The order of the low levels of BeH₂⁴⁺ (line with spacings R and 3R/2, R = 1.25 bohr)

Two electrons move in the continuum around fixed nuclei: H(1), H(2) and Be lie on a line in that order, with spacings R and 3R/2, where R = 1.25. In atomic units Ĥ = h₁ + h₂ + 1/r₁₂, with h = −∇²/2 − 1/r_H(1) − 1/r_H(2) − 4/r_Be. Energies omit the nuclear repulsion, 1/1.25 + 4/1.875 + 4/3.125 ≈ 4.213. The point group is C∞v, of whose rotations about the z axis only multiples of 45° are used to sort the states. Levels are numbered 1¹Σ⁺, 2¹Σ⁺, … in each sector. How much of their order can be proved?

Bounds are rounded outwards (lower ones down, upper ones up). Gaps come from the printed numbers.

The states of h below −0.85 are counted by the eigenvalues above 1 of its Birman–Schwinger kernel. Expanding that in 1950 Sturmians, with a bound on the rest, shows that eigenvalue number 31 is at most 0.984, so there are only 30: 10×σ + 6×π + 3×δ + φ. Gaussian orbitals |i⟩ approximate those, and 7×σ + 3×π + δ more allow for correlation. Bounds on their residuals prove h ≥ Σ eᵢ|i⟩⟨i| − 0.85(1 − P), where P projects on all 45. These are the main ones used below, with their radius about the centre of charge, their mean inverse distance from each kind of centre (which shows where they sit) and their e:

orbital | √⟨r²⟩ | ⟨1/r_H(1)⟩ | ⟨1/r_H(2)⟩ | ⟨1/r_Be⟩ | e
1σ | 0.933 | 0.32 | 0.54 | 4.00 | −8.865
2σ | 1.25 | 0.60 | 1.19 | 0.80 | −3.401
1π | 1.49 | 0.33 | 0.52 | 1.01 | −2.814
3σ | 1.97 | 0.26 | 0.39 | 1.04 | −2.637
4σ | 1.9 | 0.98 | 0.88 | 0.67 | −2.498
2π | 2.2 | 0.48 | 0.61 | 0.52 | −1.820
5σ | 2.6 | 0.56 | 0.72 | 0.47 | −1.722
1δ | 2.4 | 0.31 | 0.41 | 0.50 | −1.551
6σ | 2.7 | 0.65 | 0.53 | 0.53 | −1.479

Without repulsion a configuration has its bare energy, the sum of its e. A state with an electron outside P is only known to lie above −8.865 − 0.85 = −9.715, a ceiling on every bound from these orbitals. Bazley's projection restores part of the repulsion: by Cauchy–Schwarz, 1/r₁₂ is at least the operator that is (Q r₁₂ Q)⁻¹ on a set Q of configurations and 0 elsewhere, so that replacement lowers every level. Here Q holds all 2025 products, and the true Ĥ in the same space gives upper bounds (33 s). Each gap is relative to the level's distance below the one-electron ion at −8.855.

level | leading configuration (uncertified) | its bare energy | lower | upper | gap
1¹Σ⁺ | (1σ)² 98% | −8.865 − 8.865 = −17.730 | −15.536 | −15.358 | 2.7%
1³Σ⁺ | 1σ 2σ 94% | −8.865 − 3.401 = −12.266 | −11.626 | −11.612 | 0.51%
2¹Σ⁺ | 1σ 2σ 90% | −8.865 − 3.401 = −12.266 | −11.591 | −11.570 | 0.77%
1³Π | 1σ 1π 93% | −8.865 − 2.814 = −11.679 | −10.848 | −10.830 | 0.91%
2³Σ⁺ | 1σ 4σ 79% | −8.865 − 2.498 = −11.363 | −10.817 | −10.799 | 0.93%
1¹Π | 1σ 1π 89% | −8.865 − 2.814 = −11.679 | −10.790 | −10.762 | 1.5%
3¹Σ⁺ | 1σ 4σ 81% | −8.865 − 2.498 = −11.363 | −10.751 | −10.719 | 1.7%
3³Σ⁺ | 1σ 3σ 82% | −8.865 − 2.637 = −11.502 | −10.713 | −10.693 | 1.1%
4¹Σ⁺ | 1σ 3σ 88% | −8.865 − 2.637 = −11.502 | −10.637 | −10.603 | 1.9%
2³Π | 1σ 2π 90% | −8.865 − 1.820 = −10.685 | −10.218 | −10.197 | 1.6%
2¹Π | 1σ 2π 86% | −8.865 − 1.820 = −10.685 | −10.202 | −10.178 | 1.8%
4³Σ⁺ | 1σ 5σ 88% | −8.865 − 1.722 = −10.587 | −10.154 | −10.133 | 1.6%
5¹Σ⁺ | 1σ 5σ 85% | −8.865 − 1.722 = −10.587 | −10.148 | −10.125 | 1.8%
1³Δ | 1σ 1δ 92% | −8.865 − 1.551 = −10.416 | −9.971 | −9.951 | 1.8%
1¹Δ | 1σ 1δ 92% | −8.865 − 1.551 = −10.416 | −9.971 | −9.950 | 1.9%
5³Σ⁺ | 1σ 6σ 84% | −8.865 − 1.479 = −10.344 | −9.912 | −9.879 | 3.2%

The same calculation puts every other level at −9.875 or above, so exactly 5·1 + 3·2 + 5·3 + 3·6 = 44 states lie lower, counting each level's spin and spatial degeneracy. The proved order is 1¹Σ⁺ < 1³Σ⁺ < 2¹Σ⁺ < 1³Π < 2³Σ⁺ < 1¹Π < 3¹Σ⁺ < 3³Σ⁺ < 4¹Σ⁺ < {2³Π, 2¹Π} < {4³Σ⁺, 5¹Σ⁺} < {1³Δ, 1¹Δ} < 5³Σ⁺, with overlapping enclosures in braces. Repulsion puts 2³Σ⁺ below 1¹Π, although 1σ 4σ starts 0.316 above 1σ 1π.

Separate Temple–Lehmann bounds with correlated Gaussians narrow 1¹Σ⁺ to [−15.36665965, −15.36665186], 1³Σ⁺ to [−11.613105, −11.612922], 2¹Σ⁺ to [−11.5724, −11.5711], 1³Π to [−10.831776, −10.831205], 3¹Σ⁺ to [−10.7264, −10.7221] and 4¹Σ⁺ to [−10.6098, −10.6062].

Where one configuration makes up at least half of both a triplet and a singlet of the same symmetry, the best of these enclosures test Hund's rule. The means are those of the pure configuration in each spin:

configuration | levels | ⟨r₁₂⟩ | ⟨1/r₁₂⟩ | singlet − triplet | lower level
1σ 2σ | 1³Σ⁺, 2¹Σ⁺ | 1.69, 1.66 | 0.709, 0.801 | [0.040522, 0.042005] | triplet
1σ 1π | 1³Π, 1¹Π | 1.33, 1.26 | 0.912, 1.05 | [0.041205, 0.069776] | triplet
1σ 4σ | 2³Σ⁺, 3¹Σ⁺ | 2.31, 2.29 | 0.581, 0.666 | [0.0726, 0.0949] | triplet
1σ 3σ | 3³Σ⁺, 4¹Σ⁺ | 1.43, 1.39 | 0.838, 1.01 | [0.0832, 0.1068] | triplet
1σ 2π | 2³Π, 2¹Π | 2.43, 2.42 | 0.499, 0.521 | [−0.005, 0.040] | undecided
1σ 5σ | 4³Σ⁺, 5¹Σ⁺ | 2.69, 2.69 | 0.463, 0.472 | [−0.015, 0.029] | undecided
1σ 1δ | 1³Δ, 1¹Δ | 2.35, 2.35 | 0.494, 0.497 | [−0.020, 0.021] | undecided